When does the well r e^(−r) + e^(−2r) first bind in the s wave? Pointwise and averaged bounds

Take H = −∇² − g v(r) (ħ = 1, mass ½) in the continuum in three dimensions, with v(r) = r e^(−r) + e^(−2r). Bound states with ℓ = 0 appear at g = g₁, g₂, …. Write the radial function at zero energy as f/r, and bound g₁ by iterating from f₀ = 1. Compare the start 1 − e^(−3r), and the case of v multiplied by e^(−r).

Bounds are rounded outwards (lower ones down, upper ones up), and Temple's parameter ρ is rounded down. Errors and gaps come from the printed numbers.

Let h = Gf be the bounded solution of −h″ = v f with h(0) = 0. G has a positive kernel and eigenvalues 1/gⱼ, so g₁ lies between the extremes of f/Gf for any positive f (Collatz–Wielandt). Put fₙ₊₁ = Gfₙ.

v f₀ = r e^(−r) + e^(−2r)
f₁ = 9/4 − (2 + r)e^(−r) − e^(−2r)/4
f₀/f₁ has its minimum 1/(9/4) = 4/9 ≈ 0.44444 at r = ∞, and diverges at r = 0.
v f₁ = 9r e^(−r)/4 + (9/4 − 2r − r²)e^(−2r) − (2 + 5r/4)e^(−3r) − e^(−4r)/4
f₂ = 6665/1728 − (9/2 + 9r/4)e^(−r) + (5/16 + r + r²/4)e^(−2r) + (17/54 + 5r/36)e^(−3r) + e^(−4r)/64
f₁/f₂ has its minimum (9/4)/(6665/1728) = 3888/6665 ≈ 0.58335 at r = ∞, and has its maximum, from the slopes, (3/2)/(253/144) = 216/253 ≈ 0.85375 at r = 0.
v f₂ = 6665r e^(−r)/1728 + (6665/1728 − 9r/2 − 9r²/4)e^(−2r) − (9/2 + 31r/16 − r² − r³/4)e^(−3r) + (5/16 + 71r/54 + 7r²/18)e^(−4r) + (17/54 + 89r/576)e^(−5r) + e^(−6r)/64
f₃ = 8100149/1296000 − (6665/864 + 6665r/1728)e^(−r) + (6943/6912 + 9r/4 + 9r²/16)e^(−2r) + (353/648 + 5r/432 − r²/6 − r³/36)e^(−3r) − (241/3456 + 23r/216 + 7r²/288)e^(−4r) − (1627/108000 + 89r/14400)e^(−5r) − e^(−6r)/2304
f₂/f₃ has its minimum (6665/1728)/(8100149/1296000) = 4998750/8100149 ≈ 0.61712 at r = ∞, and has its maximum, from the slopes, (253/144)/(117487/43200) = 75900/117487 ≈ 0.64603 at r = 0. Then f₄ is found in the same way, but not written out.

G is symmetric, so aᵢ₊ⱼ = ∫₀^∞ v fᵢ fⱼ dr depends only on i + j, and each aₖ/aₖ₊₁ is a Rayleigh quotient above g₁.
a₀ = 1 + 1/2 = 3/2 = 1.5
a₁ = 9/4 + 9/8 − 1/2 − 1/4 − 2/3 − 5/36 − 1/16 = 253/144 ≈ 1.756944, a₀/a₁ = 216/253 ≈ 0.8537549
a₂ = 117487/43200 ≈ 2.719606, a₁/a₂ = 75900/117487 ≈ 0.6460289
a₃ ≈ 4.325692, a₂/a₃ ≈ 0.6287102
a₄ ≈ 6.907911, a₃/a₄ ≈ 0.6261939

Temple's inequality needs a number ρ ≤ g₂. Here Tr G = ∫ r v dr = 9/4 = 2.25, so g₁ ≤ a₁/a₂ ≤ 0.6461 gives g₂ ≥ 1/(9/4 − 1/0.6461) ≥ 1.42. With ρ = 1.42, g₁ ≥ (ρaₖ₊₁ − aₖ)/(ρaₖ₊₂ − aₖ₊₁) if the numerator is positive, and k = 0 gives about 0.994861/2.10490. The row for fₙ gives the extremes of fₙ₋₁/fₙ, and then Temple's lower and Rayleigh's upper bound from the unrounded moments up to a₂ₙ, each pair with its relative gap.

iterate | least ratio | greatest | gap/g₁ | Temple | Rayleigh | gap/g₁
f₁ | 0.444 | none | open | 0.472 | 0.647 | 28%
f₂ | 0.583 | 0.854 | 43% | 0.6242 | 0.62620 | 0.32%
f₃ | 0.6171 | 0.647 | 4.8% | 0.625655 | 0.625711 | 0.0090%
f₄ | 0.6240 | 0.6288 | 0.77% | 0.6256945 | 0.62569622 | 0.00027%

A validated node count gives 0.625695770 < g₁ < 0.625695771, and g₂ ≈ 3.584. Measured from the middle of that interval, the last step divided the least ratio's error by 5.1 and Rayleigh's by 34. Knowing g₂ ≥ 3.58 would raise Temple's bound at f₂ to 0.625660, and cut its error from 0.24% to 0.0057%.

Starting instead from f₀ = 1 − e^(−3r):
v f₀ = r e^(−r) + e^(−2r) − r e^(−4r) − e^(−5r)
f₁ = 1743/800 − (2 + r)e^(−r) − e^(−2r)/4 + (1/32 + r/16)e^(−4r) + e^(−5r)/25
f₀/f₁ has its minimum 1/(1743/800) = 800/1743 ≈ 0.45898 at r = ∞, and has its maximum, from the slopes, 3/(99/80) = 80/33 ≈ 2.4242 at r = 0.
v f₁ = 1743r e^(−r)/800 + (1743/800 − 2r − r²)e^(−2r) − (2 + 5r/4)e^(−3r) − e^(−4r)/4 + (r/32 + r²/16)e^(−5r) + (1/32 + 41r/400)e^(−6r) + e^(−7r)/25
f₂ = 97914731/26460000 − (1743/400 + 1743r/800)e^(−r) + (1057/3200 + r + r²/4)e^(−2r) + (17/54 + 5r/36)e^(−3r) + e^(−4r)/64 − (11/10000 + 13r/4000 + r²/400)e^(−5r) − (157/86400 + 41r/14400)e^(−6r) − e^(−7r)/1225
f₁/f₂ has its minimum (1743/800)/(97914731/26460000) = 57649725/97914731 ≈ 0.58877 at r = ∞, and has its maximum, from the slopes, (99/80)/(93301/56000) = 69300/93301 ≈ 0.74276 at r = 0.
a₀ = 1 + 1/2 − 1/8 − 2/5 + 1/49 + 1/8 = 549/490 ≈ 1.120408
a₁ ≈ 1.5844672, a₀/a₁ ≈ 0.7071198
a₂ ≈ 2.4849172, a₁/a₂ ≈ 0.6376338
So a₁/a₂ gives g₁ ≤ 0.638, an error of 2.0% instead of 3.4%, and f₁/f₂ lies between 0.588 and 0.743, a gap of 25% instead of 43%.

For v multiplied by e^(−r), from f₀ = 1:
v f₀ = r e^(−2r) + e^(−3r)
f₁ = 13/36 − (1/4 + r/4)e^(−2r) − e^(−3r)/9
f₀/f₁ has its minimum 1/(13/36) = 36/13 ≈ 2.7692 at r = ∞, and diverges at r = 0.
v f₁ = 13r e^(−2r)/36 + 13e^(−3r)/36 − (r/4 + r²/4)e^(−4r) − (1/4 + 13r/36)e^(−5r) − e^(−6r)/9
f₂ = 169111/1728000 − (13/144 + 13r/144)e^(−2r) − 13e^(−3r)/324 + (7/512 + r/32 + r²/64)e^(−4r) + (71/4500 + 13r/900)e^(−5r) + e^(−6r)/324
f₁/f₂ has its minimum (13/36)/(169111/1728000) = 624000/169111 ≈ 3.6899 at r = ∞, and has its maximum, from the slopes, (7/12)/(9007/86400) = 50400/9007 ≈ 5.5956 at r = 0.
a₀ = 1/4 + 1/3 = 7/12 ≈ 0.5833333
a₁ = 13/144 + 13/108 − 1/64 − 1/128 − 1/20 − 13/900 − 1/54 = 9007/86400 ≈ 0.1042477, a₀/a₁ = 50400/9007 ≈ 5.595648
a₂ ≈ 0.025084371, a₁/a₂ ≈ 4.155882
a₃ ≈ 0.0062323776, a₂/a₃ ≈ 4.024848
a₄ ≈ 0.0015564788, a₃/a₄ ≈ 4.004152
Tr G = 13/36 ≈ 0.36111 and g₁ ≤ a₁/a₂ ≤ 4.156 allow ρ = 8.29. Temple's quotient at f₂ is about 0.0265820/0.00667083, so the moments give 3.984 ≤ g₁ ≤ 4.0042, while f₁/f₂ lies between 3.68 and 5.60. These gaps are 0.51% and 48% of the node count's g₁ ≈ 4.000.